Weighted cluster bounds for the infinite-U Hubbard model on the face-centred cubic lattice at n = 7/8

Spin-½ electrons move on an infinite three-dimensional lattice, and the operators c are projected so that no site is doubly occupied. The bond vectors, in the lattice basis, are (1,0,0), (0,1,0), (0,0,1), (1,0,−1), (1,−1,0), (0,1,−1). Each site has twelve bonds.

  H = −Σ_bonds t T_ij,

with T_ij = Σ_σ (c†_iσ c_jσ + h.c.) and n_i = n_i↑ + n_i↓. Here t = 1. There are n = 7/8 electrons per site, and e is the ground-state energy per site. How well do clusters of 2 to 10 sites bound e from below?

Bounds are rounded outwards (lower ones down, upper ones up), and a tiny safety margin can shift even round values. Unless stated otherwise, gaps and percentages come from the printed numbers.

Single bonds. First write H as a sum of two-site operators h.
  6 per cell: h = −T_12. With N = 0 to 2 electrons the lowest levels are 0, −1 and 0.
A bond holds N = 7/4 on average, and the cheapest mixture has N = 1 and 2, with weights 1/4 and 3/4, so e ≥ 6 × [1/4 × (−1) + 3/4 × (0)] = −1.5000.

Upper bounds come from trial states. Uncorrelated sites, filled at random, have energy 0. A Fermi sea with one fixed spin direction on each site (a net spin of 0.44 per site) gives e ≤ −0.4667. Separate rods holding 13/24 of the bonds, in matrix-product states of bond dimension 120, give e ≤ −0.4698. A gap is the distance from a lower bound to −0.4698, relative to the energy 0.4698 gained over the uncorrelated sites.

Anderson's clusters. Averaging a ground state over the lattice's symmetries keeps its energy and gives equivalent terms equal means. So if a cluster operator h has the same total coefficient, for each type of term, as one cell of H − μ Σ n_i, then e − 0.875μ = ⟨h⟩, which is at least the lowest level λ of h over all sectors of particle number and Sᶻ. Each bound has its own best μ, and a cluster's means refer to a mixture of the lowest states of h with the right density. The table gives the lower bound on e when each total is shared equally, and when the shares are optimized. Sites are named by position, so 100 is the site at (1,0,0).
row | sites | shape | bonds | largest sector | equal weights | optimized | gap | seconds
(a) | 000 001 010 | triangle | 3 | 6 | −1.5001 | −1.5001 | 219% | <0.1
(b) | 000 001 010 100 | complete graph | 6 | 12 | −1.0001 | −1.0001 | 113% | <0.1
(c) | 010 011 100 101 110 | four triangles | 8 | 30 | −1.2569 | −1.2344 | 163% | <0.1
(d) | 001 002 010 011 101 | five triangles | 8 | 30 | −1.1631 | −1.0001 | 113% | <0.1
(e) | 001 010 011 100 101 110 | eight triangles | 12 | 90 | −1.1251 | −1.1251 | 139% | <0.1
(f) | 011 012 021 101 110 111 | eight triangles | 11 | 90 | −1.0824 | −0.9985 | 113% | <0.1
(g) | 001 002 010 011 100 101 110 | eleven triangles | 15 | 210 | −1.1035 | −1.0001 | 113% | 0.2
(h) | 011 012 020 021 101 110 111 | ten triangles | 14 | 210 | −1.1362 | −0.9985 | 113% | 0.4
(i) | 002 003 011 012 101 102 110 111 | 14 triangles | 18 | 560 | −1.0871 | −0.9996 | 113% | 0.3
(j) | 010 011 012 020 021 101 110 111 | 13 triangles | 17 | 560 | −1.0947 | −0.9965 | 112% | 0.7
(k) | 000 001 002 010 011 020 100 101 110 | 17 triangles | 21 | 1680 | −1.0713 | −0.9971 | 112% | 0.9
(l) | 011 012 021 101 102 110 111 112 201 | 16 triangles | 20 | 1680 | −1.0703 | −0.9846 | 110% | 0.8
(m) | 001 002 010 011 012 100 101 102 110 111 | 20 triangles | 25 | 4200 | −1.0292 | −0.9753 | 108% | 2
(n) | 011 012 021 101 102 110 111 112 120 201 | 18 triangles | 23 | 4200 | −1.0833 | −0.9705 | 107% | 7
With equal weights (c), (d), (e), (f), (g), (h), (i), (j), (k), (l), (m) and (n) each lose to some smaller cluster. Optimized, (f) with 6 sites beats every equal-weight row. At equal size, optimized (f) beats (e), (h) beats (g), (j) beats (i), (l) beats (k) and (n) beats (m) despite having fewer bonds.

Number the sites as listed, from 1. Row (c) has bonds 12 13 15 24 25 34 35 45. Its optimized weights, at μ = 9.87, round to
  h = −2.27(T_12 + T_13 + T_24 + T_34)/4 − 3.73(T_15 + T_25 + T_35 + T_45)/4 − 6.8(n_1 + n_2 + n_3 + n_4)/4 − 3.07 n_5.
With 0, 1, 2, … electrons the lowest levels are about 0.00, −4.82, −7.77, −8.84, −9.871, −9.870. The proved minimum gives e ≥ −9.8710 + 9.87 × 0.875 ≥ −1.2348. A separate certificate, not shown, has less rounded coefficients, and its own minimum over all particle numbers gives −1.2344.

Row (d) has bonds 12 13 14 15 24 25 34 45. Its optimized weights, at μ = 8, round to
  h = −4(T_12 + T_15 + T_24 + T_45)/4 − T_14 − T_25 − 4(n_1 + n_4)/2 − 4(n_2 + n_5)/2.
The levels are about 0.00, −5.00, −8.000, −8.000, −8.000, −8.000. The proved minimum gives e ≥ −8.0001 + 8 × 0.875 = −1.0001.

Row (l) has bonds 12 13 14 16 17 23 25 27 28 37 45 46 47 49 57 58 59 67 78 79. In its certificate, at μ = 7.29, h is the sum over rows of the coefficient times the average of the operators.
operators | equal share | mean at equal shares (uncertified) | optimized coefficient, rounded
T_ij, total −6:
  T_12, T_14, T_25, T_45 | 1/5 | 0.19 | −1.2
  T_13, T_16, T_23, T_28, T_46, T_49, T_58, T_59 | 2/5 | 0.13 | −1.8
  T_17, T_27, T_47, T_57 | 1/5 | 0.24 | −1.83
  T_37, T_67, T_78, T_79 | 1/5 | 0.20 | −1.17
n_i, total −7.29:
  n_1, n_2, n_4, n_5 | 4/9 | 0.86 | −3.69
  n_3, n_6, n_8, n_9 | 4/9 | 0.93 | −1.69
  n_7 | 1/9 | 0.72 | −1.91
The levels are about 0.00, −2.87, −4.71, −5.54, −6.35, −6.79, −7.17, −7.363, −7.363, −7.29. The proved minimum gives e ≥ −7.3634 + 7.29 × 0.875 ≥ −0.9847. A separate certificate with less rounded coefficients gives −0.9846. Equal weights let ⟨n_3⟩ exceed ⟨n_7⟩ by 0.21, and the optimum brings both to about 0.88.

Reweighting (l) gains 0.0857, or 14% of its gap at equal weights. By the unrounded bounds of separate runs, reweighting only n_i gives 50% of that gain and only T_ij gives 15%.

Result: −0.9705 ≤ e ≤ −0.4698, a gap of 107%. The lower bound comes from row (n), by a separate certificate that is not shown.